Testing a local energy with a kink for a quadratic-plus-sextic potential on the line

(a) A particle on the line has H = −d²/dx² + V with V = 2x⁶ + x²/4 (ħ²/2m = 1). E₀ is its lowest energy. It is claimed that ξ = exp(3|x|/2 − 71x²/40) has Hξ/ξ ≥ C = 13/10 for x ≠ 0, and hence that E₀ ≥ C. Check the argument and its conclusion.
(b) As in (a), with V = 4x⁶ + x²/4, ξ = exp(3|x|/2 − 2x²) and C = 7/4.

Bounds are rounded outwards (lower ones down, upper ones up). Gaps and percentages come from the rounded numbers as printed.

(a) The ground state has no node, so work among even states. By symmetry all formulas are written for x > 0.

With W = −ξ′/ξ = 71x/20 − 3/2 and U = V + W′ − W²,
  W′ = 71/20 and W² = 5041x²/400 − 213x/20 + 9/4
  U = 2x⁶ − 4941x²/400 + 213x/20 + 13/10
  U − 13/10 = 2x⁶ − 4941x²/400 + 213x/20 = x²(x − 1)²(2x² + 4x + 6) + 8x(x − 23/20)² + 19x²/400 + 7x/100 ≥ 0
so the premise is right. But W jumps from 3/2 to −3/2 at the origin, which adds −3δ(x) to U. The argument proves only H + 3δ(x) ≥ 13/10.

For real W(x), integrating ‖ψ′ + Wψ‖² by parts gives H = A†A + U, with A = d/dx + W and U = V + W′ − W² (W(0) = 0 leaves no boundary term). As A†A ≥ 0, E₀ ≥ inf U, and a number lies under U if the difference can be written with no negative term. With W = bx³ + ax, U = (2 − b²)x⁶ − 2abx⁴ + (−a² + 3b + 1/4)x² + a, and inf U is largest near a = 1.34 and b = 0.790. For W = 5x³/6 + 4x/3,
  W′ = 5x²/2 + 4/3 and W² = 25x⁶/36 + 20x⁴/9 + 16x²/9
  U = 47x⁶/36 − 20x⁴/9 + 35x²/36 + 4/3
  U − 4/3 = 47x⁶/36 − 20x⁴/9 + 35x²/36 = (80/63)x²(x² − 7/8)² + x⁶/28 ≥ 0
so E₀ ≥ 4/3 > 1.333. That exceeds C, so the conclusion happens to be true.

Upper bound. The mean energy of any trial state is at least E₀. The state ψ = e^(−ax²/2) has ⟨xⁿ⁺²⟩/⟨xⁿ⟩ = (n + 1)/(2a), and kinetic energy a/2. So ⟨H⟩ = a/2 + 15/(4a³) + 1/(8a), which has a minimum near a = 2.21, and a = 2 gives E₀ ≤ 1 + 15/32 + 1/16 = 49/32 < 1.532.

A more flexible state does better. Take ψ = (1 + 3x²/2)φ with φ = e^(−15x²/8), so that ψ′/φ = −45x³/8 − 3x/4. Averaging over the normalized φ², ⟨xⁿ⁺²⟩/⟨xⁿ⟩ = 2(n + 1)/15, so ⟨x²⟩ = 2/15, ⟨x⁴⟩ = 4/75, ⟨x⁶⟩ = 8/225, ⟨x⁸⟩ = 112/3375 and ⟨x¹⁰⟩ = 224/5625. Then
  norm = ⟨9x⁴/4 + 3x² + 1⟩ = 3/25 + 2/5 + 1 = 38/25
  kinetic = ⟨2025x⁶/64 + 135x⁴/16 + 9x²/16⟩ = 9/8 + 9/20 + 3/40 = 33/20
  potential = ⟨9x¹⁰/2 + 6x⁸ + 41x⁶/16 + 3x⁴/4 + x²/4⟩ = 112/625 + 224/1125 + 41/450 + 1/25 + 1/30 = 3053/5625
and E₀ ≤ (33/20 + 3053/5625)/(38/25) = 49337/34200 < 1.443.

So 1.333 ≤ E₀ ≤ 1.443, a gap of 7.7% of the zero-point energy. Numerically (uncertified) E₀ ≈ 1.4255. On the same scale the lower bound misses it by 6.5%, and the upper bounds 1.532 and 1.443 by 7.5% and 1.2%. C = 1.3 lies below the numerical E₀ by 8.8% of that scale.

(b) With W = −ξ′/ξ = 4x − 3/2 and U = V + W′ − W²,
  W′ = 4 and W² = 16x² − 12x + 9/4
  U = 4x⁶ − 63x²/4 + 12x + 7/4
  U − 7/4 = 4x⁶ − 63x²/4 + 12x = x²(x − 9/10)²(4x² + 36x/5 + 243/25) + (1458/125)x(x − 3281/3240)² + 35039x/900000 ≥ 0
so the premise is right. But W jumps from 3/2 to −3/2 at the origin, which adds −3δ(x) to U. The argument proves only H + 3δ(x) ≥ 7/4.

Take ψ = (1 + 2x²)φ with φ = e^(−9x²/4), so that ψ′/φ = −9x³ − x/2. Averaging over the normalized φ², ⟨xⁿ⁺²⟩/⟨xⁿ⟩ = (n + 1)/9, so ⟨x²⟩ = 1/9, ⟨x⁴⟩ = 1/27, ⟨x⁶⟩ = 5/243, ⟨x⁸⟩ = 35/2187 and ⟨x¹⁰⟩ = 35/2187. Then
  norm = ⟨4x⁴ + 4x² + 1⟩ = 4/27 + 4/9 + 1 = 43/27
  kinetic = ⟨81x⁶ + 9x⁴ + x²/4⟩ = 5/3 + 1/3 + 1/36 = 73/36
  potential = ⟨16x¹⁰ + 16x⁸ + 5x⁶ + x⁴ + x²/4⟩ = 560/2187 + 560/2187 + 25/243 + 1/27 + 1/36 = 5947/8748
and E₀ ≤ (73/36 + 5947/8748)/(43/27) = 11843/6966 < 1.701. That is less than C, so the conclusion is false.

A valid lower bound. With W = bx³ + ax, U = (4 − b²)x⁶ − 2abx⁴ + (−a² + 3b + 1/4)x² + a, and inf U is largest near a = 1.57 and b = 1.13. For W = 19x³/16 + 25x/16,
  W′ = 57x²/16 + 25/16 and W² = 361x⁶/256 + 475x⁴/128 + 625x²/256
  U = 663x⁶/256 − 475x⁴/128 + 351x²/256 + 25/16
  U − 25/16 = 663x⁶/256 − 475x⁴/128 + 351x²/256 = (663/256)x²(x² − 475/663)² + 443x²/10608 ≥ 0
so E₀ ≥ 25/16 > 1.562.

So 1.562 ≤ E₀ ≤ 1.701, a gap of 8.3% of the zero-point energy. Numerically (uncertified) E₀ ≈ 1.6730. On the same scale the lower bound misses it by 6.6%, and the upper by 1.7%. C = 1.75 lies above the numerical E₀ by 4.6% of that scale.